Bounds on HeH₅⁵⁺ (pentagonal pyramid, R = 2 bohr) carried over from other molecules

Two electrons move in the continuum around fixed nuclei: He is the apex of a pentagonal pyramid with every edge R, and H(1), H(2), H(3), H(4) and H(5) go round its base, where R = 2. In atomic units Ĥ = h₁ + h₂ + 1/r₁₂, with h = −∇²/2 − 2/r_He − 1/r_H(1) − 1/r_H(2) − 1/r_H(3) − 1/r_H(4) − 1/r_H(5). Energies omit the nuclear repulsion, 5·1/2 + 5·2/2 + 5·1/3.236 ≈ 9.045. The point group is C5v, with He at (0, 0, 0.75) and H(1) at (1.70, 0, −0.30) and the others placed by symmetry. How well do certified results for other charges and sizes bound the energy E of its lowest singlet and triplet, with no new integral?

Bounds are rounded outwards (lower ones down, upper ones up), with L/κ and its weighted sum rounded down and the cost of missing charge up. Percentages come from the printed numbers.

Let another molecule have the certified lower bound L, and fit on some of these centres when enlarged κ times. Scaling gives κT − ΣZ/r + 1/r₁₂ ≥ L/κ with its charges Z, where T is the kinetic energy. Averaging over equivalent placings shares those charges out. From a library of solved molecules of comparable charge and size, a linear program picks some, with weights w that use no more repulsion than Ĥ has (Σw ≤ 1), and leave a share t = 1 − Σwκ ≥ 0 of T. If charges totalling z are missing once w is rounded down, they and tT are bounded like a hydrogenic atom, which costs z²/t for singlets and 5z²/(8t) for triplets. Then E is at least Σ wL/κ less that cost. Each row names a molecule, its charges and the centres that it is put on, and κ is the first two centres' distance here over that in the molecule (rounded up if irrational).

singlets of diatomics | L | κ | Z at He | Z at H(1) | L/κ | w
Li₂⁴⁺ (3, 3) on He, H(1) | −11.539 | 2/2 = 1 | 3 | 0.6 | −11.539 | 0.118
Li₂⁴⁺ (3, 3) on He, H(1) | −10.670 | 2/3 = 2/3 | 3 | 0.6 | −16.005 | 0.443
Be₂⁶⁺ (4, 4) on H(1), H(3) | −18.805 | 3.236068/2.5 ≈ 1.29443 | 0 | 1.6 | −14.528 | 0.375
B₂⁸⁺ (5, 5) on He, H(1) | −32.327 | 2/1.25 = 1.6 | 5 | 1 | −20.205 | 0.062
weighted sum |  | 2395067/2400000 | 1.993 | 0.9986 | −15.1526 | 0.998

With z = 0.007 + 5·0.0014 and t = 4933/2400000, E ≥ −15.1526 − 0.0954 = −15.2480.

singlets of up to five centres | L | κ | Z at He | Z at H(1) | L/κ | w
LiHe₂⁵⁺ (3, 2, 2) on He, H(1), H(2) | −11.419 | 2/2 = 1 | 3 | 0.8 | −11.419 | 1/3
Li₃⁷⁺ (3, 3, 3) on He, H(1), H(2) | −17.318 | 2/1.5 = 4/3 | 3 | 1.2 | −12.989 | 1/3
H₅³⁺ (1, 1, 1, 1, 1) on H(1), H(2), H(3), H(4), H(5) | −3.217 | 2/3 = 2/3 | 0 | 1 | −4.826 | 1/3
weighted sum |  | 1 | 2 | 1 | −9.7447 | 1

No charge is missing, so E ≥ −9.7447.

singlets of up to six centres | L | κ | Z at He | Z at H(1) | L/κ | w
H₆⁴⁺ (1, 1, 1, 1, 1, 1) on He, H(1), H(2), H(3), H(4), H(5) | −4.151 | 2/3 = 2/3 | 1 | 1 | −6.227 | 0.5
LiH₅⁶⁺ (3, 1, 1, 1, 1, 1) on He, H(1), H(2), H(3), H(4), H(5) | −14.052 | 2/1.5 = 4/3 | 3 | 1 | −10.539 | 0.5
weighted sum |  | 1 | 2 | 1 | −8.3830 | 1

No charge is missing, so E ≥ −8.3830. From above, the library's best singlet trial function for this shape, that of LiH₅⁶⁺ (3, 1, 1, 1, 1, 1) on He, H(1), H(2), H(3), H(4), H(5), with κ = 4/3, has T ≤ 7.110, 1/r₁₂ ≤ 1.531 and Σ1/r ≥ 5.265 at He and 1.378 at H(1)/H(2)/H(3)/H(4)/H(5), so E ≤ 7.110/(4/3)² + (1.531 − 2·5.265 − 5·1.378)/(4/3) ≤ −7.917.

triplets of diatomics | L | κ | Z at He | Z at H(1) | L/κ | w
LiHe³⁺ (3, 2) on He, H(1) | −7.841 | 2/3 = 2/3 | 3 | 0.4 | −11.762 | 0.047
Li₂⁴⁺ (3, 3) on He, H(1) | −10.670 | 2/3 = 2/3 | 3 | 0.6 | −16.005 | 0.313
BeLi⁵⁺ (4, 3) on He, H(1) | −15.518 | 2/2 = 1 | 4 | 0.6 | −15.518 | 0.228
Be₂⁶⁺ (4, 4) on H(1), H(3) | −18.805 | 3.236068/2.5 ≈ 1.29443 | 0 | 1.6 | −14.528 | 0.409
weighted sum |  | 0.99742187 | 1.992 | 0.9978 | −15.0425 | 0.997

With z = 0.008 + 5·0.0022 and t = 0.00257813, E ≥ −15.0425 − 0.0876 = −15.1301.

triplets of up to five centres | L | κ | Z at He | Z at H(1) | L/κ | w
LiHe₂⁵⁺ (3, 2, 2) on He, H(1), H(2) | −10.715 | 2/2 = 1 | 3 | 0.8 | −10.715 | 1/3
Li₃⁷⁺ (3, 3, 3) on He, H(1), H(2) | −16.639 | 2/1.5 = 4/3 | 3 | 1.2 | −12.480 | 1/3
H₅³⁺ (1, 1, 1, 1, 1) on H(1), H(2), H(3), H(4), H(5) | −3.121 | 2/3 = 2/3 | 0 | 1 | −4.682 | 1/3
weighted sum |  | 1 | 2 | 1 | −9.2924 | 1

No charge is missing, so E ≥ −9.2924.

triplets of up to six centres | L | κ | Z at He | Z at H(1) | L/κ | w
H₆⁴⁺ (1, 1, 1, 1, 1, 1) on He, H(1), H(2), H(3), H(4), H(5) | −3.958 | 2/3 = 2/3 | 1 | 1 | −5.937 | 0.5
LiH₅⁶⁺ (3, 1, 1, 1, 1, 1) on He, H(1), H(2), H(3), H(4), H(5) | −11.910 | 2/1.5 = 4/3 | 3 | 1 | −8.933 | 0.5
weighted sum |  | 1 | 2 | 1 | −7.4350 | 1

No charge is missing, so E ≥ −7.4350. From above, the library's best triplet trial function for this shape, that of LiH₅⁶⁺ (3, 1, 1, 1, 1, 1) on He, H(1), H(2), H(3), H(4), H(5), with κ = 4/3, has T ≤ 6.391, 1/r₁₂ ≤ 0.716 and Σ1/r ≥ 3.922 at He and 1.449 at H(1)/H(2)/H(3)/H(4)/H(5), so E ≤ 6.391/(4/3)² + (0.716 − 2·3.922 − 5·1.449)/(4/3) ≤ −7.184.

Solving this system directly shows the losses. In brackets is each bound's distance from the direct upper bound, relative to the ionization energy (the ion's ground energy, from a separate trial function, less this level's upper bound: −4.555 + 8.074 = 3.519 for ¹A₁, −4.555 + 7.229 = 2.674 for ³A₁):

spin | direct enclosure | direct, without electron repulsion | carried lower bounds | carried upper bound
singlet | [−8.0749635, −8.0749260] | −9.114 (30%) | −15.2480 (204%), −9.7447 (47%), −8.3830 (8.8%) | −7.917 (4.5%)
triplet | [−7.229876, −7.229732] | −7.773 (20%) | −15.1301 (295%), −9.2924 (77%), −7.4350 (7.7%) | −7.184 (1.7%)

The carried bounds alone put the triplet at least 0.4820 above the singlet.